Exact dimer ground states of a spin-½ chain with two dimers per cell

Each cell n ∈ ℤ has spins aₙ, bₙ, cₙ and dₙ of length ½ (ħ = 1), in that order. With Tₙ = aₙ + bₙ and Uₙ = cₙ + dₙ,

H = D + λV, D = Σₙ [0.5 Tₙ² + 0.5 Uₙ²], V = Σₙ [dₙ·Tₙ₊₁ + 2 bₙ·Uₙ + 2 aₙ₊₁·Uₙ + cₙ₊₁·Uₙ].

Singlets on these dimers have energy 0. Bracket the range −λ₋ ≤ λ ≤ λ₊ in which no state is lower.

Bounds are rounded outwards (lower ones down, upper ones up). Percentages come from the printed bounds.

If C is a spin, or a sum of spins, outside a dimer of total spin T, and has length at most ℓ, then −r T²/2 ≤ C·T ≤ ℓ T²/2, with r = 1 for ℓ = ½ and ℓ + 1 otherwise, the triplet being the worst case. H ≥ 0 as long as each dimer's term in D pays for its terms in λV.

For λ > 0, the terms of V, grouped by dimer, obey dₙ₋₁·Tₙ ≥ −Tₙ²/2 and (bₙ + aₙ₊₁ + cₙ₊₁)·Uₙ + (bₙ + aₙ₊₁)·Uₙ ≥ −(5/2 + 2) Uₙ²/2, so λ₊ ≥ 2/9. H is also the sum of the translates of

0.4 T₂² + 0.1 T₃² + 0.15 U₁² + 0.35 U₂² + λ[0.7 d₁·T₂ + 0.3 d₂·T₃ + 2 b₂·U₂ + a₂·U₁ + a₃·U₂ + 0.4 c₂·U₁ + 0.6 c₃·U₂],

which on c₁…c₃ first turns negative at |λ| = 0.32599 for total spin ½, 0.3403 for 3/2, 0.5544 for 5/2 and 2.1640 for 7/2 (and no sooner for any other), so λ₊ ≥ 0.325.

Any state with ⟨λV⟩ < 0 wins once |λ| > ⟨D⟩/|⟨V⟩|. Trial states that gained little or nothing are left out. As a product state that repeats every cell, couple b₁ with c₁ to a singlet, so that ⟨b₁·c₁⟩ = −3/4; likewise d₁ with a₂. Per cell this has ⟨D⟩ = 3/2 and ⟨V⟩ = −15/4, so λ₊ ≤ 2/5. The best state of a finite run, with singlets elsewhere, gives λ₊ ≤ 0.3867 on a₁…b₃ (total spin 0) and 0.3790 on a₁…d₃ (0). Matrix-product states of bond dimension χ give λ₊ ≤ 1.4589/4.2514 ≤ 0.3432 (χ = 4) and 1.3212/3.9643 ≤ 0.3333 (χ = 8). The shares printed above for c₁…c₃ are rounded, so its optimized bound below is higher. Sharing each term among its copies in a cluster, equally or optimally, gives these lower bounds on λ₊:

best cluster tried of each length | equal shares | optimized | short of 0.3333 by | time
c₁…d₂ | 0.295 | 0.296 | 11% | 0.03 s
a₁…c₂ | 0.309 | 0.315 | 5.5% | 0.03 s
a₁…d₂ | 0.269 | 0.315 | 5.5% | 0.06 s
c₁…c₃ | 0.277 | 0.3271 | 1.9% | 0.1 s
c₁…d₃ | 0.309 | 0.3288 | 1.4% | 0.2 s
a₁…c₃ | 0.320 | 0.3292 | 1.2% | 0.8 s
a₁…d₃ | 0.286 | 0.3299 | 1.0% | 4 s

So 0.3299 ≤ λ₊ ≤ 0.3333. The lower bound comes from the row a₁…d₃, and the upper from the state with χ = 8, by separate certificates that are not printed.

For λ < 0, the terms of −V, grouped by dimer, obey −dₙ₋₁·Tₙ ≥ −(1/2) Tₙ²/2 and −(bₙ + aₙ₊₁ + cₙ₊₁)·Uₙ − (bₙ + aₙ₊₁)·Uₙ ≥ −(3/2 + 1) Uₙ²/2, so λ₋ ≥ 2/5. H is also the sum of the translates of

0.5 T₂² + 0.3 U₁² + 0.2 U₂² + λ[d₁·T₂ + 2 b₂·U₂ + 2 a₂·U₁ + c₂·U₁],

which on c₁…d₂ first turns negative at |λ| = 1.2096 for total spin 0, 0.5785 for 1, 0.6286 for 2 and 0.6667 for 3, so λ₋ ≥ 0.578.

As a product state that repeats every cell, point a₁, b₁, c₁, d₁ up. Per cell this has ⟨D⟩ = 2 and ⟨V⟩ = 3, so λ₋ ≤ 2/3. Finite runs give λ₋ ≤ 0.6520 on a₁…b₃ (total spin 1) and 0.6360 on a₁…d₃ (1). Matrix-product states give λ₋ ≤ 0.8962/1.4179 ≤ 0.6321 (χ = 8), 0.57644/0.94902 ≤ 0.6075 (χ = 16) and 0.59478/0.98336 ≤ 0.6049 (χ = 32). Clusters give these lower bounds on λ₋:

best cluster tried of each length | equal shares | optimized | short of 0.6049 by | time
c₁…d₂ | 0.545 | 0.578 | 4.4% | 0.03 s
b₁…d₂ | 0.413 | 0.578 | 4.4% | 0.03 s
c₁…b₃ | 0.503 | 0.580 | 4.1% | 0.04 s
b₁…b₃ | 0.476 | 0.580 | 4.1% | 0.09 s
c₁…d₃ | 0.494 | 0.588 | 2.8% | 0.2 s
b₁…d₃ | 0.455 | 0.589 | 2.6% | 0.8 s
b₁…a₄ | 0.523 | 0.590 | 2.5% | 4 s

So 0.59 ≤ λ₋ ≤ 0.6049. The lower bound comes from the row b₁…a₄, and the upper from the state with χ = 32, by separate certificates that are not printed.